Sum-rule bounds on the π polarizability of imidazol-2-one

Imidazol-2-one, C₃H₄N₂O, is the planar ring NH–C(O)–NH–CH–CH, numbered 1 to 5 in that order, with O6 on C2. The ring atoms lie on a circle in the yz plane, with z pointing from its centre to C2 and numbers increasing from +z towards +y, and outside bonds are radial. Its bonds, and their symmetric copies, are N1–C2 = 1.39, N3–C4 = 1.39, C4–C5 = 1.36, C2–O6 = 1.22, N–H = 1.01 and C–H = 1.09 Å. Ĥ is the Coulomb Hamiltonian of 8 π electrons (36 more are frozen) in 6 orbitals: π₁² π₂² π₃² π₄² of Hartree–Fock (RHF) in cc-pVDZ, and the 2 virtual π combinations closest to the STO-3G space. Its rounded integrals define a finite-basis problem, not the continuum one. Energies are in Eh, with totals counted from E(RHF) = −299.720 Eh. The Fock levels are π₁ −0.631 (26% on C2), π₂ −0.471 (52% on O6), π₃ −0.459 (45% each on N1 and N3), π₄ −0.296 (27% each on C4 and C5), π₅ 0.296 (45% each on C4 and C5) and π₆ 0.319 (59% on C2). Percentages are uncertified weights of orbitals on atoms and, below, of vectors in excitations i → a of the RHF determinant (only the largest are listed).

ψ is the lowest of 57 ¹A₁ states (in C₂v). An excited state n, at ω above it, has strength s = |⟨n|Z|ψ⟩|², where Z sums the electrons' coordinates. Bound α_zz = 2Σs/ω, and likewise α_yy, in atomic units, from the sums m_k = Σsωᵏ, which are expectation values in ψ, and a sharp floor under ω. Bounds are rounded outwards. Widths are taken from the printed bounds; other table entries, intermediate steps and diagnostics use unrounded values.

Z takes ψ into 56 excited ¹A₁ states, as 47% π₄ → π₆, 26% π₃ → π₅ and 19% π₂ → π₆. The lowest (84% π₄ → π₆) has ω ≥ Δ = 0.371. Both ψ and Δ come from an untimed diagonalization, and are then verified. The sums are m₀ = 3.65609, m₁ = 1.58171, m₂ = 0.705520 and m₃ = 0.332264. Putting every ω at Δ gives Unsöld's α_zz ≤ 2m₀/Δ = 7.3122/0.371 ≈ 19.8. The mean is a₁ = m₁/m₀ = 0.43262, so by convexity α_zz ≥ 7.3122/0.43262 ≈ 16.90. With the variance b₁² = m₂/m₀ − a₁² ≈ 0.00581, the worst case is a 2×2 matrix with elements a₁, b₁ and a* that has one level at Δ. That needs a* = 0.371 + 0.00581/(0.43262 − 0.371) ≈ 0.4653, so α_zz ≤ 7.3122/(0.43262 − 0.00581/0.4653) ≈ 17.41. From m₃ the true element is a₂ ≈ 0.8407, and 7.3122/(0.43262 − 0.00581/0.8407) ≈ 17.176 is a lower bound again. In general the sums through m_2k fix k Lanczos steps, and α_zz = 2m₀/(a₁ − b₁²/(a₂ − b₂²/…)). As the derivatives of 1/ω alternate in sign, this is too low when cut off after a_k (Gauss), and too high when closed by the a* that puts a pole at Δ (Radau):
k | a_k | b_k | a* | α_zz ≥ | ≤ | width/middle
1 | 0.4326 | 0.07621 | 0.4653 | 16.90 | 17.41 | 3.0%
2 | 0.8407 | 0.4178 | 0.8360 | 17.176 | 17.269 | 0.54%
3 | 0.9290 | 0.2798 | 1.213 | 17.2569 | 17.2650 | 0.047%
4 | 1.401 | 0.3554 | 1.040 | 17.2637 | 17.2645 | 0.0046%

The 4 steps take 0.3 ms. At k = 2, Gauss puts the rounded strengths 3.541 at 0.419 and 0.116 at 0.854, and Radau 1.676 at 0.371, 1.965 at 0.479 and 0.016 at 1.260. The uncertified spectrum's main lines are 1.66 at 0.372 (84% π₄ → π₆) and 1.96 at 0.476 (63% π₃ → π₅). Radau's pole at Δ gives 52% of its bound, and the real level 52% of α_zz. The upper side has 5.0% of the unrounded slack. The oscillator strengths sum to 2m₁ = 3.16, against 8 active electrons.

Y takes ψ into 48 excited ¹B₂ states, as 57% π₄ → π₅, 30% π₃ → π₆ and 8.1% π₂ → π₅. The lowest (72% π₄ → π₅) has ω ≥ Δ = 0.375. Here m₀ = 3.141, so α_yy ≤ 6.281/0.375 ≈ 16.8, and then:
k | a_k | b_k | a* | α_yy ≥ | ≤ | width/middle
1 | 0.4877 | 0.08054 | 0.4326 | 12.88 | 13.29 | 3.1%
2 | 0.7368 | 0.3638 | 0.8099 | 13.117 | 13.187 | 0.53%
3 | 1.026 | 0.3765 | 1.031 | 13.168 | 13.179 | 0.084%

By each table's last row, the difference α_zz − α_yy lies in [4.0847, 4.0965], and its sign is settled at k = 1. At a frequency ν < 0.371, 2/ω becomes 1/(ω − ν) + 1/(ω + ν). At k = 4, the ν² coefficient of α_zz lies in [101.177, 101.253], and α_zz(ν) in:
ν | k = 1 | k = 2 | k = 4
0.11 | [18.07, 18.81] | [18.43, 18.60] | [18.5876, 18.5897]
0.22 | [22.7, 25.1] | [23.63, 24.37] | [24.313, 24.333]
0.33 | [40.4, 66.2] | [44.8, 59.0] | [56.9, 58.4]